A sum of squares for the Majorana–Hubbard model on a graph of six sites and six bonds

The γᵢ are Hermitian, with γᵢγⱼ + γⱼγᵢ = 2δᵢⱼ, and act on 8 states, of both fermion parities. A string is a Hermitian product such as iγ₁γ₂, and squares to 1. Enclose the lowest eigenvalue E₀ of
  (a) H = 3iγ₁γ₂ + iγ₂γ₃ + 3iγ₃γ₄ + iγ₃γ₅ + 3iγ₄γ₅ + 2iγ₅γ₆ − γ₁γ₂γ₃γ₅ − 2γ₃γ₄γ₅γ₆
  (b) H = 2iγ₁γ₂ + 2iγ₂γ₃ + 2iγ₃γ₄ + 2iγ₃γ₅ + 2iγ₄γ₅ + 2iγ₅γ₆ + γ₁γ₂γ₃γ₅ + γ₂γ₃γ₅γ₆
  (c) H = iγ₁γ₂ + 2iγ₂γ₃ + iγ₃γ₄ + 2iγ₃γ₅ − 2iγ₄γ₅ − 2iγ₅γ₆ + 3γ₂γ₃γ₄γ₅

Bounds are rounded outwards (lower ones down, upper ones up). Unless stated otherwise, percentages come from the rounded numbers as printed.

(a) Giving each term its own lowest eigenvalue, E₀ ≥ −16. The aim is to write the energy as a constant plus squares A†A, whose means cannot be negative. Take
  A₁ = 3 + 3iγ₄γ₅ + 3γ₃γ₅ − 2γ₄γ₆
    A₁†A₁ = 31 + 18iγ₄γ₅ + 18iγ₃γ₄ + 12iγ₅γ₆ − 12γ₃γ₄γ₅γ₆
  A₂ = 1 + 3iγ₂γ₃ + 3γ₁γ₃ − γ₂γ₅
    A₂†A₂ = 20 + 6iγ₂γ₃ + 18iγ₁γ₂ + 6iγ₃γ₅ − 6γ₁γ₂γ₃γ₅
Let W = A₁†A₁ + A₂†A₂, and compare it with the energy term by term:
operator | coefficient in W | in 6H
iγ₁γ₂ | 18 | 18
iγ₂γ₃ | 6 | 6
iγ₃γ₄ | 18 | 18
iγ₃γ₅ | 6 | 6
iγ₄γ₅ | 18 | 18
iγ₅γ₆ | 12 | 12
γ₁γ₂γ₃γ₅ | −6 | −6
γ₃γ₄γ₅γ₆ | −12 | −12
1 | 31 + 20 = 51 | 0
So 6H = W − 51. As ⟨W⟩ ≥ 0, E₀ ≥ −17/2 = −8.5.

For an upper bound, start from the state with iγ₁γ₂ = iγ₄γ₅ = −1, iγ₃γ₆ = 1. With c = cos θ and s = sin θ, U = exp(iθG/2) has U†PU = cP + i·sPG if P anticommutes with G. Apply U for
  G = iγ₄γ₆, c₁ = 24/25, s₁ = 7/25
Only products of the fixed strings have nonzero means in the starting state, so ⟨iγ₁γ₂⟩ = −1, ⟨iγ₂γ₃⟩ = ⟨iγ₃γ₅⟩ = ⟨γ₁γ₂γ₃γ₅⟩ = 0, ⟨iγ₃γ₄⟩ = −s₁ = −7/25, ⟨iγ₄γ₅⟩ = −c₁ = −24/25, ⟨iγ₅γ₆⟩ = s₁ = 7/25, ⟨γ₃γ₄γ₅γ₆⟩ = 1. This gives ⟨H⟩ = 3·(−1) + 3·(−7/25) + 3·(−24/25) + 2·(7/25) − 2 = −8.16.

Hence −8.5 ≤ E₀ ≤ −8.16, a gap of 4.2% of the trial energy's depth below the spectrum's mean (at 0). Numerically (uncertified) E₀ ≈ −8.2679, so the lower bound has 68% of the slack. Of the unrounded lower bound's slack in the ground state, in shares rounded to add up, the squares in turn hold 16%, 84%.

(b) Term by term, E₀ ≥ −14. Take
  A₁ = 7 + 12iγ₂γ₃ + 7γ₁γ₃ + γ₃γ₆ + 2iγ₂γ₄γ₅γ₆
    A₁†A₁ = 247 + 168iγ₂γ₃ + 168iγ₁γ₂ + 24iγ₂γ₆ + 48γ₃γ₄γ₅γ₆ + 28iγ₁γ₂γ₃γ₄γ₅γ₆
  A₂ = 1 − 2iγ₁γ₂ + 6γ₁γ₂γ₃γ₅ − γ₁γ₆ − 2iγ₁γ₂γ₃γ₄ + 2iγ₁γ₂γ₄γ₅ + 2iγ₁γ₂γ₃γ₆
    A₂†A₂ = 54 − 4iγ₁γ₂ + 12γ₁γ₂γ₃γ₅ + 24iγ₃γ₅ − 4iγ₂γ₆ + 24iγ₃γ₄ + 24iγ₄γ₅ + 12γ₂γ₃γ₅γ₆ + 24iγ₅γ₆ − 4iγ₂γ₃ − 8γ₃γ₄γ₅γ₆
Let W = A₁†A₁ + 6A₂†A₂:
operator | in W | in 72H
iγ₁γ₂ | 168 + 6·(−4) = 144 | 144
iγ₂γ₃ | 168 + 6·(−4) = 144 | 144
iγ₃γ₄ | 6·24 = 144 | 144
iγ₃γ₅ | 6·24 = 144 | 144
iγ₄γ₅ | 6·24 = 144 | 144
iγ₅γ₆ | 6·24 = 144 | 144
γ₁γ₂γ₃γ₅ | 6·12 = 72 | 72
γ₂γ₃γ₅γ₆ | 6·12 = 72 | 72
iγ₂γ₆ | 24 + 6·(−4) = 0 | 0
γ₃γ₄γ₅γ₆ | 48 + 6·(−8) = 0 | 0
iγ₁γ₂γ₃γ₄γ₅γ₆ | 28 | 0
1 | 247 + 6·54 = 571 | 0
So 72H = W − 571 − 28iγ₁γ₂γ₃γ₄γ₅γ₆. As ⟨W⟩ ≥ 0 and no string's mean exceeds 1 in size, E₀ ≥ (−571 − 28)/72 = −599/72 ≥ −8.3195.

For an upper bound, start from the state with iγ₁γ₂ = iγ₃γ₄ = iγ₅γ₆ = −1. Apply U in turn for
  G = iγ₃γ₆, c₁ = 4/5, s₁ = 3/5
  G = iγ₁γ₃, c₂ = 15/17, s₂ = −8/17
  G = iγ₄γ₆, c₃ = 12/13, s₃ = 5/13
Then ⟨iγ₁γ₂⟩ = −c₂ = −15/17, ⟨iγ₂γ₃⟩ = s₂ = −8/17, ⟨iγ₃γ₄⟩ = −c₁c₂c₃ = −144/221, ⟨iγ₃γ₅⟩ = −s₁c₂ = −9/17, ⟨iγ₄γ₅⟩ = −c₁s₃ = −4/13, ⟨iγ₅γ₆⟩ = −c₁c₃ = −48/65, ⟨γ₁γ₂γ₃γ₅⟩ = −s₁ = −3/5, ⟨γ₂γ₃γ₅γ₆⟩ = c₁s₂c₃ = −384/1105. This gives ⟨H⟩ = 2·(−15/17) + 2·(−8/17) + 2·(−144/221) + 2·(−9/17) + 2·(−4/13) + 2·(−48/65) − 3/5 − 384/1105 = −527/65 ≤ −8.1076.

Hence −8.3195 ≤ E₀ ≤ −8.1076, a gap of 2.6% of the trial energy's depth below the spectrum's mean (at 0). Numerically E₀ ≈ −8.2170, so the upper bound has 52% of the slack. The squares hold 33%, 67%, and the leftover terms 0%.

(c) Term by term, E₀ ≥ −13. Take
  A₁ = 3iγ₂γ₃ + 3iγ₃γ₅ + 9iγ₅γ₆ + 4γ₂γ₃γ₄γ₅ − γ₃γ₄ + 3γ₃γ₆ − γ₄γ₆ + 4iγ₂γ₄ + 3iγ₂γ₅ − 8iγ₂γ₃γ₄γ₆
    A₁†A₁ = 215 − 46γ₂γ₃γ₅γ₆ − 48iγ₄γ₅ + 66iγ₂γ₄ + 26iγ₂γ₆ − 24iγ₃γ₄ + 86iγ₃γ₅ − 82iγ₅γ₆ − 48γ₃γ₄γ₅γ₆ + 168γ₂γ₃γ₄γ₅ + 24iγ₂γ₃
  A₂ = 1 + iγ₂γ₃ − 3iγ₄γ₅ + γ₂γ₃γ₄γ₅ + γ₃γ₄ − γ₃γ₅ − γ₄γ₆
    A₂†A₂ = 15 + 8iγ₂γ₃ − 8iγ₄γ₅ + 8γ₂γ₃γ₄γ₅ + 6iγ₃γ₄ + 6iγ₃γ₅ + 2iγ₂γ₄ − 2iγ₂γ₅ − 6iγ₅γ₆ + 2γ₂γ₃γ₅γ₆ + 2γ₃γ₄γ₅γ₆
  A₃ = 6γ₂ − 5iγ₁ + iγ₃ − 4iγ₄ + 2iγ₅ − iγ₆
    A₃†A₃ = 83 + 60iγ₁γ₂ + 12iγ₂γ₃ − 48iγ₂γ₄ + 24iγ₂γ₅ − 12iγ₂γ₆
Let W = A₁†A₁ + 24A₂†A₂ + 2A₃†A₃:
operator | in W | in 120H
iγ₁γ₂ | 2·60 = 120 | 120
iγ₂γ₃ | 24 + 24·8 + 2·12 = 240 | 240
iγ₃γ₄ | −24 + 24·6 = 120 | 120
iγ₃γ₅ | 86 + 24·6 = 230 | 240
iγ₄γ₅ | −48 + 24·(−8) = −240 | −240
iγ₅γ₆ | −82 + 24·(−6) = −226 | −240
γ₂γ₃γ₄γ₅ | 168 + 24·8 = 360 | 360
γ₂γ₃γ₅γ₆ | −46 + 24·2 = 2 | 0
iγ₂γ₄ | 66 + 24·2 + 2·(−48) = 18 | 0
iγ₂γ₆ | 26 + 2·(−12) = 2 | 0
γ₃γ₄γ₅γ₆ | −48 + 24·2 = 0 | 0
iγ₂γ₅ | 24·(−2) + 2·24 = 0 | 0
1 | 215 + 24·15 + 2·83 = 741 | 0
So 120H = W − 741 + 10iγ₃γ₅ − 14iγ₅γ₆ − 2γ₂γ₃γ₅γ₆ − 18iγ₂γ₄ − 2iγ₂γ₆. Thus E₀ ≥ (−741 − 10 − 14 − 2 − 18 − 2)/120 = −787/120 ≥ −6.5584.

For an upper bound, start from the uniform mixture with iγ₂γ₄ = 1, iγ₃γ₅ = −1. Apply U in turn for
  G = iγ₃γ₆, c₁ = 12/13, s₁ = 5/13
  G = iγ₄γ₅, c₂ = 12/13, s₂ = −5/13
  G = γ₁γ₃γ₄γ₅, c₃ = 24/25, s₃ = 7/25
Then ⟨iγ₁γ₂⟩ = −c₁s₃ = −84/325, ⟨iγ₂γ₃⟩ = ⟨iγ₄γ₅⟩ = 0, ⟨iγ₃γ₄⟩ = c₁s₂ = −60/169, ⟨iγ₃γ₅⟩ = −c₁c₂ = −144/169, ⟨iγ₅γ₆⟩ = s₁c₂c₃ = 288/845, ⟨γ₂γ₃γ₄γ₅⟩ = −c₁c₃ = −288/325. This gives ⟨H⟩ = −84/325 − 60/169 + 2·(−144/169) − 2·(288/845) + 3·(−288/325) ≤ −5.6577.

Hence −6.5584 ≤ E₀ ≤ −5.6577, a gap of 16% of the trial energy's depth below the spectrum's mean (at 0). Numerically E₀ ≈ −6.2974, so the upper bound has 71% of the slack. The squares hold 16%, 12%, 11%, and the leftover terms 61%.